Temple's inequality by Wick ordering in two dimensions

(a) A particle in two dimensions has H = −∇² + V with V = x⁴/4 − x²y²/10 + y⁴/5 + x² (ħ²/2m = 1). E₀ is its lowest energy. Enclose E₀ from the mean and variance of H in a Gaussian.
(b) As in (a), with V = x⁴/4 − x²y²/5 + y⁴/5 + x².
(c) As in (a), with V = x⁴/4 − x²y²/4 + y⁴/5 + x².

Bounds are rounded outwards (lower ones down, upper ones up), and energy variances are rounded up. Gaps and percentages come from the rounded numbers as printed.

(a) The ground state is unchanged by every reversal of coordinates that keeps V; let E₁ be the next such level. With V₀ = x² + y²,
  V − V₀ = (1/4)(x² − y²/5)² + (19/100)(y² − 50/19)² − 25/19
V₀'s first such excited state is the one that grows as x² times its Gaussian, at 1 + 1 + 2 + 2 = 6, so E₁ ≥ 6 − 25/19 > 23/5 = ρ. If E₁ ≥ ρ, then (H − E₀)(H − ρ) ≥ 0, so a state of mean energy η < ρ and variance σ² gives Temple's bounds η − σ²/(ρ − η) ≤ E₀ ≤ η.

If a Gaussian φ² gives x the variance α, the Wick powers :x²: = x² − α, :x³: = x³ − 3αx and :x⁴: = x⁴ − 6αx² + 3α² are orthogonal, with ⟨(:xⁿ:)²⟩ = n!αⁿ. Mixed powers are their products. In them, the constant term of Hφ/φ is η and the rest gives σ².

Take φ = e^(−x²/2 − y²/2), with variances (1/2, 1/2). Then
  Hφ/φ = x⁴/4 − x²y²/10 + y⁴/5 − y² + 2
    = (1/4):x⁴: − (1/10):x²y²: + (1/5):y⁴: + (7/10):x²: − (9/20):y²: + 29/16
  σ² = (1/4)²(3/2) + (1/10)²(1/4) + (1/5)²(3/2) + (7/10)²(1/2) + (9/20)²(1/2) ≤ 0.503
with 49% of that from :x²:. So η = 29/16 and E₀ ≥ 29/16 − 0.503/(23/5 − 29/16) > 1.632.

Take φ = e^(−3x²/5 − 9y²/20), with variances (5/12, 5/9). Then
  Hφ/φ = x⁴/4 − x²y²/10 + y⁴/5 − 11x²/25 − 81y²/100 + 21/10
    = (1/4):x⁴: − (1/10):x²y²: + (1/5):y⁴: + (233/1800):x²: − (37/200):y²: + 15197/8640
  σ² = (1/4)²(625/864) + (1/10)²(625/2916) + (1/5)²(5000/2187) + (233/1800)²(25/72) + (37/200)²(50/81) ≤ 0.166
with 55% of that from :y⁴:. So η = 15197/8640 and E₀ ≥ 15197/8640 − 0.166/(23/5 − 15197/8640) > 1.700.

So 1.700 ≤ E₀ ≤ 1.759, a gap of 3.4% of the zero-point energy. Numerically (uncertified) E₀ ≈ 1.7365. On the same scale the lower bounds 1.632 and 1.700 miss it by 6.0% and 2.1%, and the upper bounds 1.813 and 1.759 by 4.4% and 1.3%.

(b) With V₀ = x² + y²,
  V − V₀ = (1/4)(x² − 2y²/5)² + (4/25)(y² − 25/8)² − 25/16
V₀'s first such excited state is the one that grows as x² times its Gaussian, at 1 + 1 + 2 + 2 = 6, so E₁ ≥ 6 − 25/16 > 22/5 = ρ.

Take φ = e^(−x²/2 − y²/2), with variances (1/2, 1/2). Then
  Hφ/φ = x⁴/4 − x²y²/5 + y⁴/5 − y² + 2
    = (1/4):x⁴: − (1/5):x²y²: + (1/5):y⁴: + (13/20):x²: − (1/2):y²: + 143/80
  σ² = (1/4)²(3/2) + (1/5)²(1/4) + (1/5)²(3/2) + (13/20)²(1/2) + (1/2)²(1/2) ≤ 0.5
with 42% of that from :x²:. So η = 143/80 and E₀ ≥ 143/80 − 0.5/(22/5 − 143/80) = 26687/16720 > 1.596.

Take φ = e^(−3x²/5 − 9y²/20), with variances (5/12, 5/9). Then
  Hφ/φ = x⁴/4 − x²y²/5 + y⁴/5 − 11x²/25 − 81y²/100 + 21/10
    = (1/4):x⁴: − (1/5):x²y²: + (1/5):y⁴: + (133/1800):x²: − (17/75):y²: + 4999/2880
  σ² = (1/4)²(625/864) + (1/5)²(625/2916) + (1/5)²(5000/2187) + (133/1800)²(25/72) + (17/75)²(50/81) ≤ 0.179
with 51% of that from :y⁴:. So η = 4999/2880 and E₀ ≥ 4999/2880 − 0.179/(22/5 − 4999/2880) > 1.668.

So 1.668 ≤ E₀ ≤ 1.736, a gap of 4.0% of the zero-point energy. Numerically (uncertified) E₀ ≈ 1.7093. On the same scale the lower bounds 1.596 and 1.668 miss it by 6.6% and 2.4%, and the upper bounds 1.788 and 1.736 by 4.6% and 1.6%.

(c) With V₀ = x² + y²,
  V − V₀ = (1/4)(x² − y²/2)² + (11/80)(y² − 40/11)² − 20/11
V₀'s first such excited state is the one that grows as x² times its Gaussian, at 1 + 1 + 2 + 2 = 6, so E₁ ≥ 6 − 20/11 > 41/10 = ρ.

Take φ = e^(−x²/2 − y²/2), with variances (1/2, 1/2). Then
  Hφ/φ = x⁴/4 − x²y²/4 + y⁴/5 − y² + 2
    = (1/4):x⁴: − (1/4):x²y²: + (1/5):y⁴: + (5/8):x²: − (21/40):y²: + 71/40
  σ² = (1/4)²(3/2) + (1/4)²(1/4) + (1/5)²(3/2) + (5/8)²(1/2) + (21/40)²(1/2) ≤ 0.503
with 39% of that from :x²:. So η = 71/40 and E₀ ≥ 71/40 − 0.503/(41/10 − 71/40) = 28991/18600 > 1.558.

Take φ = e^(−3x²/5 − 2y²/5), with variances (5/12, 5/8). Then
  Hφ/φ = x⁴/4 − x²y²/4 + y⁴/5 − 11x²/25 − 16y²/25 + 2
    = (1/4):x⁴: − (1/4):x²y²: + (1/5):y⁴: + (23/800):x²: + (7/1200):y²: + 659/384
  σ² = (1/4)²(625/864) + (1/4)²(625/2304) + (1/5)²(1875/512) + (23/800)²(25/72) + (7/1200)²(25/32) ≤ 0.209
with 70% of that from :y⁴:. So η = 659/384 and E₀ ≥ 659/384 − 0.209/(41/10 − 659/384) > 1.628.

So 1.628 ≤ E₀ ≤ 1.717, a gap of 5.3% of the zero-point energy. Numerically (uncertified) E₀ ≈ 1.6950. On the same scale the lower bounds 1.558 and 1.628 miss it by 8.1% and 4.0%, and the upper bounds 1.775 and 1.717 by 4.7% and 1.3%.